Free energy of the Ising antiferromagnet in a field on a two-dimensional net with coordination 5, 7 and 8

The infinite net has sites A, B and C in each cell (x,y). The bonds are A–A(0,1), A–B, A–B(0,−1), A–B(0,1), A–C(1,0), A–C(1,−1), B–B(0,1), B–C, B–C(0,−1), B–C(0,1) and their translates, where a bare letter means cell 0. Each site has a spin + or −, and δᵢⱼ is 1 for equal spins and 0 otherwise, while uᵢ is 1 for + and 0 for −. The Boltzmann weight has a factor (4/5)^δᵢⱼ for each bond and (3/2)^uᵢ for each site. Up to a shift of the energy's zero, that is H = −ΣJσᵢσⱼ − hΣσᵢ with βJ = −0.112 and βh = 0.203. Z sums these weights on a box of N sites with free boundaries. Bound p = lim (ln Z)/N, which is −βf per site.

Bounds are rounded outwards (lower ones down, upper ones up). Gaps and percentages come from the printed numbers.

Give the states +, − independent probabilities (5/9, 4/9) on A and B; (4/7, 3/7) on C. By Gibbs–Bogoliubov, p is at least any state's entropy plus its mean log weight, here 0.6856 + 1.6902 ln(4/5) + (106/189) ln(3/2), so p ≥ 0.5358.

Order the sites by y, then x, then letter, and write the weight as a product of one factor W per site, which depends on that site and on a few earlier ones, its shield. Summing over the last site turns its W into a number R(shield), and so on backwards, so each site multiplies Z by between min R and max R. Moving a positive factor from some sites in one W to their translates in another leaves p unchanged, and can make R more even. Each site is numbered 0, and its shield 1, 2, … is the first k of its list, but always includes those before the semicolon, with which it interacts.
A: C(1,−1), B(0,−1), A(0,−1); B(1,−1), C(0,−1), A(−1,0), A(1,−1), B(−1,0), C(2,−1), C(−1,0)
B: A, C(0,−1), B(0,−1), A(0,−1); A(−1,0), B(−1,0), B(1,−1), C(−1,0), A(1,−1), C(1,−1)
C: B, A(−1,0), B(0,−1); A, B(−1,0), C(−1,0), B(1,−1), A(1,−1), B(−2,0), C(1,−1)

With nothing moved, only the sites that interact with site 0 matter.
A: W = (4/5)^(δ₀₁ + δ₀₂ + δ₀₃) · (3/2)^u₀, so R(+++) = 96/125 + 1 = 221/125, R(++−) = R(+−+) = R(−++) = 24/25 + 4/5 = 44/25, R(+−−) = R(−+−) = R(−−+) = 6/5 + 16/25 = 46/25, R(−−−) = 3/2 + 64/125 = 503/250.
B: W = (4/5)^(δ₀₁ + δ₀₂ + δ₀₃ + δ₀₄) · (3/2)^u₀, so R(++++) = 0.614 + 1 = 1.614, R(+++−) = R(++−+) = R(+−++) = R(−+++) = 0.768 + 0.800 = 1.568, R(+−−−) = R(−+−−) = R(−−+−) = R(−−−+) = 1.200 + 0.512 = 1.712, R(−−−−) = 1.500 + 0.410 = 1.910, and otherwise R = 1.600.
C: W = (4/5)^(δ₀₁ + δ₀₂ + δ₀₃) · (3/2)^u₀, so R(+++) = 96/125 + 1 = 221/125, R(++−) = R(+−+) = R(−++) = 24/25 + 4/5 = 44/25, R(+−−) = R(−+−) = R(−−+) = 6/5 + 16/25 = 46/25, R(−−−) = 3/2 + 64/125 = 503/250.
Hence, rounding outwards, 44/25 × 1.568 × 44/25 ≤ e^(3p) ≤ 503/250 × 1.910 × 503/250, and 0.526 ≤ p ≤ 0.682.

At k = 3, move factors from 2,3 of A to 0,1 of B; 3,4 of B to 0,1 of B; 2 of A to 0 of B; 2 of C to 0 of A; 1 of C to 0 of B and 3 of C to 0 of B.
A: W = (4/5)^(δ₀₁ + δ₀₂ + δ₀₃) · (3/2)^u₀ · (22/23)^δ₂₃ · (20/19)^u₂ · (20/21)^u₀, so R(+++) = 1.743, R(++−) = 1.805, R(+−+) = 1.714, R(+−−) = 1.093 + 0.612 = 1.705, R(−++) = 1.726, R(−+−) = 1.203 + 0.674 = 1.877, R(−−+) = 1.783, R(−−−) = 1.856.
B: W = (4/5)^(δ₀₁ + δ₀₂ + δ₀₃ + δ₀₄) · (3/2)^u₀ · (23/22)^δ₀₁ · (12/11)^(δ₀₁ − δ₃₄) · (19/20)^u₀ · (20/21)^(2u₀), so R(++++) = 1.470, R(+++−) = R(++−+) = 1.555, R(++−−) = 1.451, R(+−++) = 0.692 + 0.733 = 1.425, R(+−+−) = R(+−−+) = 1.583, R(+−−−) = 1.550, R(−+++) = 1.443, R(−++−) = R(−+−+) = 1.557, R(−+−−) = 1.483, R(−−++) = 1.427, R(−−+−) = R(−−−+) = 1.034 + 0.584 = 1.618, R(−−−−) = 1.613.
C: W = (4/5)^(δ₀₁ + δ₀₂ + δ₀₃) · (3/2)^u₀ · (21/20)^(u₁ + u₂ + u₃), so R(+++) = 0.889 + 1.158 = 2.047, R(++−) = R(+−+) = R(−++) = 1.058 + 0.882 = 1.940, R(+−−) = R(−+−) = R(−−+) = 1.260 + 0.672 = 1.932, R(−−−) = 1.500 + 0.512 = 2.012.
Hence, rounding outwards, 1.705 × 1.425 × 1.932 ≤ e^(3p) ≤ 1.877 × 1.618 × 2.047, and 0.515 ≤ p ≤ 0.610.

Next, arbitrary moved factors are optimized for each side separately, the lower one by a local search. The upper bound is then the Markov entropy decomposition, which replaces the entropy per site by that of a site given its shield. Gaps are relative to Δ = p − 0.5240, the gain over uniformly random states, which is 0.0297 at the midpoint of the best bounds.
k | shield states | p ≥ | p ≤ | gap/Δ | time
3 | 32 | 0.543 | 0.564 | 71% | 0.1 s
4 | 48 | 0.545 | 0.564 | 64% | 0.1 s
5 | 96 | 0.5520 | 0.5552 | 11% | 0.1 s
6 | 192 | 0.5530 | 0.5543 | 4.4% | 0.2 s
7 | 384 | 0.55339 | 0.55395 | 1.9% | 0.3 s
8 | 768 | 0.55351 | 0.55381 | 1.0% | 0.7 s
9 | 1,536 | 0.55356 | 0.55377 | 0.71% | 2 s
10 | 3,072 | 0.553631 | 0.553689 | 0.20% | 10 s

Adding C(0,−1) for A, A(−1,0) for B and B(−1,0) for C at k = 5 divides the gap by 5.9, while adding B(1,−1) for A and A for C at k = 4 removes 9.5% of it. The Bethe approximation, 0.5561, lies 8.1% of Δ above the best upper bound. At k = 7, the upper bound is 0.682 with nothing moved, 0.6026 with one-site factors, 0.55418 with pairs, 0.55400 with triples and 0.55395 with four-site factors, as with all factors.

The local distribution that attains the k = 10 upper bound has, uncertified, ⟨δᵢⱼ⟩ = 0.460 and ⟨uᵢ⟩ = 0.556, against 0.507 and 0.561 in the product state. With the weight (3/2)^(uᵢ) changed to w^(uᵢ), w = 25/17 gives p ≤ 0.542697 and w = 153/100 gives p ≤ 0.564736. As p is convex in ln w, with slope ⟨uᵢ⟩, chords to p ≥ 0.553631 prove 0.5521 ≤ ⟨uᵢ⟩ ≤ 0.5608, averaged over sites.